Pairing of 16 active neutrons in the orbits above ¹⁰⁰Sn: quasi-spin bounds

Above a frozen core, the model keeps five levels (d5/2, g7/2, s1/2, d3/2, h11/2) at ε = 0, 0.2, 2.4, 2.6, 3 MeV, with room for Ω = 3, 4, 1, 2, 6 time-reversed pairs. All 16 neutrons are paired (seniority 0). With p_j pairs in level j, and S₊ = Σ S_j₊ creating a pair in any state,
H = 0.4 p₂ + 4.8 p₃ + 5.2 p₄ + 6 p₅ − G S₊S₋, G = 0.2 MeV.
Bound the lowest energy E in this sector.

Bounds are rounded outwards (lower ones down, upper ones up), and the terms that go into them to the safe side. Gaps come from the printed numbers, unless stated otherwise.

The levels are quasi-spins 3/2, 2, 1/2, 1, 3, with S_j₊S_j₋ = p_j(Ω_j − p_j + 1). The Fermi sea p = (3, 4, 1, 0, 0) gives E ≤ 6.4 − 0.2·(3·1 + 4·1 + 1·1) = 4.8. The total quasi-spin is ≤ 8, so its Casimir gives S₊S₋ ≤ 8·9 = 72 and E ≥ 6.4 − 0.2·72 = −8. The state φ that attains 72 fills each level to 1/2, and has energy (1/2)·52.8 − 14.4 ≤ 12.000.

Schur complement. The state φ draws 8 of 16 places without replacement, so its energy variance is (8·8/15)·[293.76/16 − (52.8/16)²] ≤ 31.872. Orthogonal to φ the quasi-spin is ≤ 7, so S₊S₋ ≤ 7·8 and H ≥ 6.4 − 0.2·56 = −4.8. The lower root of (12 − E)(−4.8 − E) = 31.872 gives E ≥ −6.521.

Cauchy–Schwarz. Here the hole ordering S₊S₋ = S₋S₊ does better. With weights w = 0.12, 0.17, 0.12, 0.17, 0.42 of sum 1, S₋S₊ ≤ Σ S_j₋S_j₊/w_j, so H ≥ Σ f_j(p_j) with convex f_j:
f₁ = −(0.2/0.12)(p + 1)(3 − p), increments −1.667, 1.667, 5.000
f₂ = 0.4 p − (0.2/0.17)(p + 1)(4 − p), increments −1.953, 0.400, 2.753, 5.106
f₃ = 4.8 p − (0.2/0.12)(p + 1)(1 − p), increments 6.467
f₄ = 5.2 p − (0.2/0.17)(p + 1)(2 − p), increments 5.200, 7.553
f₅ = 6 p − (0.2/0.42)(p + 1)(6 − p), increments 4.095, 5.048, 6.000, 6.952, 7.905, 8.857
The 8 smallest increments end at 5.048 (next: 5.106) and give p = (3, 3, 0, 0, 2), so E ≥ 0 − 3.5059 − 1.6667 − 2.353 + 6.2857 ≥ −1.240.

Barta. No off-diagonal element of H is positive, so E is at least the least local energy Hψ/ψ of any ψ > 0. With the amplitude Π x_j^p_j on each placement of the 8 pairs, Hψ/ψ = Σ 2ε_j p_j − G[8 + (Σ p_j/x_j)(Σ (Ω_j − p_j) x_j)]. For x = 1, 1, 0.44, 0.36, 0.25, the five lowest of the 110 fillings p and the highest are
(3, 4, 1, 0, 0): 6.4 − 0.2·(8 + 9.2728·2.22) ≥ 0.682
(3, 4, 0, 0, 1): 7.6 − 0.2·(8 + 11·2.41) ≥ 0.698
(3, 4, 0, 1, 0): 6.8 − 0.2·(8 + 9.7778·2.3) ≥ 0.702
(0, 0, 0, 2, 6): 46.4 − 0.2·(8 + 29.5556·7.44) ≥ 0.821
(0, 0, 1, 1, 6): 46 − 0.2·(8 + 29.0506·7.36) ≥ 1.637
(0, 3, 1, 2, 2): 28.4 − 0.2·(8 + 18.8283·5) ≥ 7.971
So E ≥ 0.682.

Two-level pieces. Write H as a sum of four pieces, each with one step of the spectrum and a share of G, so that E is at least the sum of their minima. With q pairs above level k, a piece is tridiagonal in q, for two quasi-spins that Perron–Frobenius makes maximal.
k | piece | quasi-spins | q | lowest ≥
1 | 0.4 q − 0.002 S₊S₋ | 3/2, 13/2 | 5 to 8 | 1.9025
2 | 4.4 q − 0.16 S₊S₋ | 7/2, 9/2 | 1 to 8 | 0.6977
3 | 0.4 q − 0.018 S₊S₋ | 4, 4 | 0 to 8 | −0.2996
4 | 0.8 q − 0.02 S₊S₋ | 5, 3 | 0 to 6 | −0.5747
Piece 1 has diagonal (1.904, 2.296, 2.696, 3.104) and off-diagonal −0.002·(12, 14, 12). Shifted by −1.9025, its pivots are 0.00150, 0.00950, 0.711, 1.2 > 0.
Piece 2 has diagonal (1.84, 4.32, 7.44, 11.2, 15.6, 20.64, 26.32, 32.64) and off-diagonal −0.16·(√112, √252, √360, 20, √360, √252, √112). Shifted by −0.6977, its pivots are 1.14, 1.11, 0.942, 0.722, 0.720, 7.13, 24.7, 32 > 0.
Piece 4 has diagonal (−0.48, 0.12, 0.8, 1.56, 2.4, 3.32, 4.32) and off-diagonal −0.02·(12, √280, √360, √360, √280, 12). Shifted by 0.5747, its pivots are 0.0947, 0.0865, 0.0794, 0.320, 2.52, 3.85, 4.9 > 0.
Summing all four, E ≥ 1.725.

The projected BCS state (S₁₊ + 0.92 S₂₊ + 0.18 S₃₊ + 0.15 S₄₊ + 0.12 S₅₊)⁸|0⟩/8! has a squared norm of about 0.137, the t⁸ coefficient of (1 + t)³ (1 + 0.8464 t)⁴ (1 + 0.0324 t) (1 + 0.0225 t)² (1 + 0.0144 t)⁶. It has ⟨p⟩ ≈ 2.83, 3.73, 0.269, 0.391, 0.780 and, from unrounded values, Σ 2ε_j⟨p_j⟩ ≤ 9.49325 and ⟨S₊S₋⟩ ≥ 34.65047, so E ≤ 9.49325 − 0.2·34.65047 ≤ 2.5632. Barta's least and greatest local energies Hψ/ψ for a converged ψ > 0 (110 components, 20 ms) give 2.5298 ≤ E ≤ 2.5299, with ⟨p⟩ ≈ 2.83, 3.73, 0.289, 0.416, 0.732. That upper bound is a gain of 2.2701 MeV on the sea, of which this projected state misses 1.5%.

The column G = 0.2 gives the gap from each lower bound above to 2.5299, as a share of that gain. The other two use their own gains, and retuned, unrounded bounds.
method | G = 0.05 | G = 0.2 | G = 0.8 | time
Casimir | 4162% | 464% | 52% | <1 ms
Schur | 5144% | 399% | 23% | <1 ms
Cauchy–Schwarz | 603% | 166% | 69% | 50 ms
Barta | 298% | 81% | 4.7% | 20 ms
two-level pieces | 416% | 35% | 1.1% | 80 ms